Closed-walk bounds for the Kitaev model on the hyperhoneycomb lattice, K = (1, 2)

Spins 1/2, with their three Pauli matrices Γ, sit on the infinite hyperhoneycomb lattice (the three-coordinated net (10,3)-b). Its 3D cell has four sites (A1 to A4), and A2(0,1,0) is A2 shifted by (0,1,0) cells. Each cell's six bonds form two symmetry classes:
class 1, K₁ = 1: A1–A4, A2–A3 (making dimers)
class 2, K₂ = 2: A1–A2, A1–A2(0,1,0), A3–A4(0,0,−1), A3–A4(1,0,−1) (making chains)
A site uses a different Γ for each of its bonds in H = Σ K ΓᵢΓⱼ. Bound the ground-state energy per site, e, without assuming a flux sector.

Bounds are rounded outwards (lower ones down, upper ones up). Gaps come from the printed bounds.

Kitaev's mapping turns H into free Majorana fermions with conserved bond signs uᵢⱼ = −uⱼᵢ = ±1. For the best signs, e = −⟨|ε|⟩/2, averaged over the eigenvalues ε of Mᵢⱼ = iKuᵢⱼ. Row sums show |ε| ≤ 5. The moments μₙ = ⟨εⁿ⟩ count closed walks, and odd loops cancel against their reverses. Let w₁, w₂, w₃, w₄, w₅ be the mean product of iu around these loops, from −1 (π flux) to 1:
w₁: A1–A2–A3–A4(1,0,−1)–A3(1,0,0)–A2(1,0,0)–A1(1,0,0)–A4(1,0,0)–A3(0,0,1)–A4, four decagons a cell
w₂: A1–A2–A3–A4(1,0,−1)–A3(1,0,0)–A2(1,0,0)–A1(1,0,0)–A2(1,1,0)–A3(1,1,0)–A4(1,1,−1)–A3(0,1,0)–A2(0,1,0), two dodecagons a cell
w₃: A1–A2–A3–A4(1,0,−1)–A3(1,0,0)–A4(2,0,−1)–A3(2,0,0)–A2(2,0,0)–A1(2,0,0)–A4(2,0,0)–A3(1,0,1)–A4(1,0,0)–A3(0,0,1)–A4, four 14-site loops a cell
w₄: A1–A2–A3–A4(1,0,−1)–A3(1,0,0)–A2(1,0,0)–A1(1,0,0)–A2(1,1,0)–A1(1,1,0)–A4(1,1,0)–A3(0,1,1)–A4(0,1,0)–A1(0,1,0)–A2(0,1,0), four 14-site loops a cell
w₅: A1–A2–A3–A4(1,0,−1)–A1(1,0,−1)–A2(1,1,−1)–A1(1,1,−1)–A4(1,1,−1)–A3(1,1,0)–A2(1,1,0)–A1(1,0,0)–A4(1,0,0)–A3(0,0,1)–A4, four 14-site loops a cell
With ΣK² = 9 at A1,
  μ₂ = 9
  μ₄ = 129
  μ₆ = 2121
  μ₈ = 37377
  μ₁₀ = 687369 + 1280w₁
  μ₁₂ = 13014657 + 95232w₁ + 3072w₂
  μ₁₄ = 251721801 + 4395776w₁ + 258048w₂ + 28672w₃ + 28672w₄ + 7168w₅

Cauchy–Schwarz gives e ≥ −√μ₂/2 ≥ −1.5000. An even polynomial that touches t = |ε| from above at 2 and 4 uses more:
  2816 + 1200t² − 48t⁴ + t⁶ − 3456t = (t − 2)²(t − 4)²(44 + 12t + t²) ≥ 0.
Averaging gives 3456⟨|ε|⟩ ≤ 9545 for any flux. So e ≥ −9545/6912 > −1.3810.

For a trial sector, take u = 1 along each bond as listed, but −1 on A1–A2, repeated in every cell. Then w₁ = 1, w₂ = 1, w₃ = 1, w₄ = 1 and w₅ = 1, and this sector has μ₄ = 129 and μ₆ = 2121. Hölder's inequality gives e ≤ −√(μ₂³/μ₄)/2 ≤ −1.1886, and polynomials under |ε| of degree 8, 12, 16, 20 and 32 give −1.2810, −1.3073, −1.3199, −1.3263 and −1.3344. An uncertified band sum is −1.3398.

Any even polynomial above |ε| on [0, 5] bounds e from below once every loop is given its worst flux. A linear program picks one of each degree, and Sturm's theorem checks it. An entry keeps the bound of an earlier polynomial, of the same or a lower degree, where that is higher. The last two columns describe the uncertified optimum, and like the gap they use the loop relations.
degree | loop types | e ≥ | with loop relations | relative gap to −1.3344 | touches at t | w₁, w₂, w₃, w₄
2 | 0 | −1.5000 | −1.5000 | 12% | 3.0 | –
4 | 0 | −1.4262 | −1.4262 | 6.9% | 2.4, 5.0 | –
6 | 0 | −1.3784 | −1.3784 | 3.3% | 1.7, 4.1 | –
8 | 0 | −1.3671 | −1.3671 | 2.5% | 1.5, 3.9, 5.0 | –
10 | 1 | −1.3570 | −1.3570 | 1.7% | 1.2, 3.3, 4.4 | 1
12 | 2 | −1.3530 | −1.3524 | 1.3% | 1.1, 3.0, 4.2, 5.0 | 1, 1
14 | 5 | −1.3495 | −1.3489 | 1.1% | 1.0, 2.6, 4.0, 4.7 | 1, 1, 1, 1
16 | 7 | −1.3481 | −1.3470 | 0.94% | 0.9, 2.4, 3.7, 4.4, 5.0 | 1, 1, 1, 1
18 | 18 | −1.3466 | −1.3452 | 0.81% | 0.8, 2.2, 3.4, 4.2, 4.8 | 1, 1, 1, 1
20 | 35 | −1.3462 | −1.3442 | 0.73% | 0.7, 2.0, 3.2, 4.1, 4.6, 5.0 | 1, 1, 1, 1
Two loops of type 1 merge into one of type 2, whose sign is their product. That relation requires 2w₁ − w₂ ≤ 1. Without the relations, the optimum at degree 12 has w₁ = 1 and w₂ = −1, which makes the left side 3.

The best lower bound is the table's entry for degree 20 with loop relations, from a separate polynomial that isn't printed. So −1.3442 ≤ e ≤ −1.3344. The 0.0098 between the bounds is too wide for this energy argument to fix the sign of w₁, w₂ or w₃. Only w₁, w₂ and w₃ were tested in this way.